An off-centre donor in a flat parabolic wire and a perpendicular magnetic field

The confinement has ω_x = 2, and B = 2 lies along z. In effective atomic units and without spin, H = ½(p + A)² + 2(x − 2)² − 1/r, with A = (0, 2x). Enclose E, the lowest level, in the 2D continuum.

Bounds, including intermediate ones, are rounded outwards (lower ones down, upper ones up). Gaps and percentages come from the printed numbers.

Expanded, H = H₀ − 1/r with H₀ = ½p² + 4x² − 8x + 2x p_y + 8. Its normal modes have Ω⁴ − 8Ω² = 0, or Ω = 0 and 2.828. So its spectrum starts at E₀ ≈ 1.414.

By the diamagnetic inequality, 0.47(p + A)² − 1/r ≥ −2/0.94. The rest of H is at least 0.2521, so E ≥ −1.8756. Giving 0.12p² to the attraction puts its level n = 1/2 at −2/0.24. Then H₀ − 0.12p² has Ω⁴ − 6.08Ω² = 0, or Ω = 0 and 2.4658; and a classical minimum of −48/13, so it's at least −2.4595. Together, E ≥ −10.7929. From above, the trial function e^(−λr) with n, m = 1/2, 0 has ⟨H⟩ = 0.5λ² − 2λ + 8 + 3/λ², and λ = 2.4 gives E ≤ 6.6009.

To prove E ≥ ε, show that H − ε has no negative eigenvalue. For a share t of the kinetic energy, write H − ε = [t(p² + λ²)/2 − 1/r] + W. The bracket is diagonal in the Sturmians, which are Coulomb functions with the common exponent λ and ⟨1/r⟩ = 1. Its entries are tλn − 1, with n = radial nodes + |m| + ½, so only the first few are negative. If W ≥ 0, then W ≥ WP(PWP)⁻¹PW for any projector P (Aronszajn), and with P on a few Sturmians that leaves a finite matrix. For one function φ, with w = ⟨s, Wφ⟩ on each Sturmian s, the determinant changes sign, so that one negative eigenvalue is lifted, if ⟨φ, Wφ⟩ + Σw²/(tλn − 1) < 0. Sturmians left out of a table have w = 0.

Take t = 0.14, λ = 5 and ε = −2. Then H₀ − 0.07p² has Ω⁴ − 6.88Ω² = 0, or Ω = 0 and 2.62298; and a classical minimum of −14/9, so it's at least −0.24407. That is at least ε + tλ²/2 = −0.25, so W ≥ 0. For the single Sturmian φ with n, m = 1/2, 0,
  Wφ = [2.15/r − 2.5 + 4x² − 8x + 2x p_y]φ.
The table has each operator's element between s and φ at λ = 1. By scaling, w is their sum with the weights −2.5/5 = −0.5, 4/5³ = 0.032, −8/5² = −0.32 and 2/5 = 0.4, plus 2.15 for s = φ.
s (n, m) | overlap | x² | x | x p_y | w | tλn − 1 | w²/(tλn − 1)
1/2, 0 | 1/2 | 3/8 | 0 | 0 | 1.912 | −0.65 | −5.624
3/2, 0 | −1/2 | −9/8 | 0 | 0 | 0.2140 | 0.05 | 0.9159
3/2, 1 | 0 | 0 | 3√2/8 | 0 | −0.1697 | 0.05 | 0.5760
3/2, −1 | 0 | 0 | 3√2/8 | 0 | −0.1697 | 0.05 | 0.5760
5/2, 0 | 0 | 9/8 | 0 | 0 | 0.03600 | 0.75 | 0.0017
5/2, 1 | 0 | 0 | −√6/8 | 0 | 0.09798 | 0.75 | 0.013
5/2, −1 | 0 | 0 | −√6/8 | 0 | 0.09798 | 0.75 | 0.013
5/2, 2 | 0 | 5√6/16 | 0 | √6/8 | 0.1470 | 0.75 | 0.02881
5/2, −2 | 0 | 5√6/16 | 0 | −√6/8 | −0.09798 | 0.75 | 0.013
7/2, 0 | 0 | −3/8 | 0 | 0 | −0.01200 | 1.45 | 9.9e-5
7/2, 2 | 0 | −√30/16 | 0 | 0 | −0.01095 | 1.45 | 8.3e-5
7/2, −2 | 0 | −√30/16 | 0 | 0 | −0.01095 | 1.45 | 8.3e-5
The last column and ⟨φ, Wφ⟩ = 1.912 add up to −1.6 < 0. That lifts the bracket's only negative entry, so E ≥ −2.

Now P takes all Sturmians with n ≤ N. The upper bound is Rayleigh–Ritz's in the same shells, with its own λ, and both are checked in interval arithmetic.
N | functions | λ | t | lower | upper | gap/binding | seconds, given λ
1/2 | 1 | 5 | 0.14 | −2.0 | 6.7 | 21 | 0.01
3/2 | 4 | 4.5 | 0.094 | −0.6 | 4.9 | 13 | 0.02
5/2 | 9 | 4.5 | 0.068 | 0.04 | 4.1 | 9.7 | 0.02
9/2 | 25 | 4.5 | 0.046 | 0.51 | 2.9 | 5.7 | 0.02
13/2 | 49 | 5 | 0.032 | 0.71 | 2.2 | 3.6 | 0.03
19/2 | 100 | 5 | 0.026 | 0.85 | 1.45 | 1.4 | 0.05
27/2 | 196 | 6 | 0.018 | 0.917 | 1.10 | 0.44 | 0.1
39/2 | 400 | 6 | 0.0164 | 0.969 | 1.004 | 0.084 | 0.8
51/2 | 676 | 6 | 0.0157 | 0.9888 | 0.9951 | 0.015 | 3
With E₀ ≈ 1.41421, the binding energy obeys 0.4191 ≤ E₀ − E ≤ 0.4255, and relative gaps use its lower end. The earlier lower bounds fall short of the best upper one by 685% (diamagnetic inequality), 2810% (shared kinetic energy) and 715% (one-function projection).

Perturbation theory from −2 adds 8.75 at first order, and −159/256 (|m| = 0), −5.25 (|m| = 1) and −133/256 (|m| = 2) at second order. Its total, 0.359, is below the best lower bound by 150% of the binding energy.

Keeping only the lowest angular momenta, at N = 27/2 and the same λ, with t searched afresh:
max abs(m) | its weight in ψ at N = 51/2 (uncertified) | lower | upper
0 | 0.0034 | −2.1 | 6.6
1 | 0.0089 | −0.5 | 4.7
2 | 0.0168 | 0.06 | 3.8
3 | 0.0334 | 0.37 | 3.1
4 | 0.0613 | 0.54 | 2.5

The best Ritz function's moments (uncertified), with the first trial's in brackets, are ⟨1/r⟩ ≈ 0.473 (4.80), ⟨x²⟩ ≈ 3.97 (0.130), ⟨y²⟩ ≈ 1.46 (0.130), ⟨x⟩ ≈ 1.94 (0) and ⟨L_z⟩ ≈ −7.27 (0).

Varying the offset, which leaves E₀ the same:
offset | binding at least | at most
0.2 | 2.94020 | 2.94027
1.2 | 1.04326 | 1.04333
2 | 0.4191 | 0.4255